Ten electrons in a two-dimensional parabolic dot

N = 10 electrons have H = Σ½(pᵢ² + rᵢ²) + ΣV(rᵢⱼ) on ℝ², in oscillator units, with V = 0.5/r for each of 45 pair distances r. The ratio of the oscillator length to the effective Bohr radius is thus 0.5. E is the ground-state energy.

Bounds are rounded outwards (lower ones down, upper ones up). Gaps come from the printed numbers.

Filling shells gives 2 × 1 + 4 × 2 + 4 × 3 = 22 for V = 0, of which 21 is internal. Keeping fractions x of the internal kinetic energy and y of the trap leaves 21√(xy).

Tangent: convexity in r² gives 1/r ≥ 3/(2 × 2.4) − r²/(2 × 2.4³). Over 45 pairs that uses 10 × 0.5/2.4³ = 0.36169 of the trap, so E ≥ 1 + 21√0.63831 + 33.75/2.4, at least 31.84.

Pairs: give them 0.15 of the kinetic energy and 0.47 of the trap, as 0.3p²/10 + 0.47r²/20 + 0.5/r each. Its levels are certified to be at least 0.3866 if even and 0.3931 if odd, and the Young diagram [2⁵] allows the most even pairs, (45 − 15)/2 = 15. So E ≥ 1 + 21√(0.85 × 0.53) + 15 × 0.3866 + 30 × 0.3931 ≥ 32.68. Giving them everything, as Hall and Post do, yields 30.47.

Onsager: centre a countercharge 10 on the centre of mass, ρ = 0, with surface density ∝ √(3.25² − ρ²). In the plane its potential is at least 7.5π(1 − ρ²/21.125)/3.25, and its self-energy is 30π/3.25. Spreading each electron on a sphere of radius 3.25/√30 costs at most √30/3.25. As field energy is positive, ΣV + 0.34319 × ½Σρᵢ² ≥ 0.5 × (43.499 − 16.853) up to rounding, so E ≥ 1 + 21√0.65681 + 13.323, at least 31.34.

From above, average the C(6, 4) determinants of least quanta at internal frequency Ω. By relative quanta q, with 1/r in units of √(πΩ/2):
q | pairs | ⟨1/r⟩ | product
0 | 33/4 | 1 | 8.250
1 | 114/5 | 1/2 | 11.400
2 | 27/5 | 1/2 | 2.700
3 | 39/5 | 3/8 | 2.925
4 | 3/4 | 3/8 | 0.281
The sum is 25.556, so the energy is 1 + 10.5(Ω + 1/Ω) + 16.015√Ω, and Ω = 0.73 gives E ≤ 36.74.

Relative to the shift 36.74 − 22, the gaps are 33% for the tangent, 28% for pairs and 37% for Onsager, so 32.68 ≤ E ≤ 36.74.

For other N:
N | free | tangent point | tangent bound | radius | Onsager | Ω | upper
5 | 8 | 2.05 | 10.55 | 2.95 | 9.85 | 0.77 | 11.89
9 | 19 | 2.35 | 27.03 | 3.2 | 26.38 | 0.74 | 31.06
11 | 25 | 2.45 | 36.82 | 3.3 | 36.53 | 0.72 | 42.68
20 | 60 | 2.85 | 95.46 | 3.7 | 99.63 | 0.67 | 113.08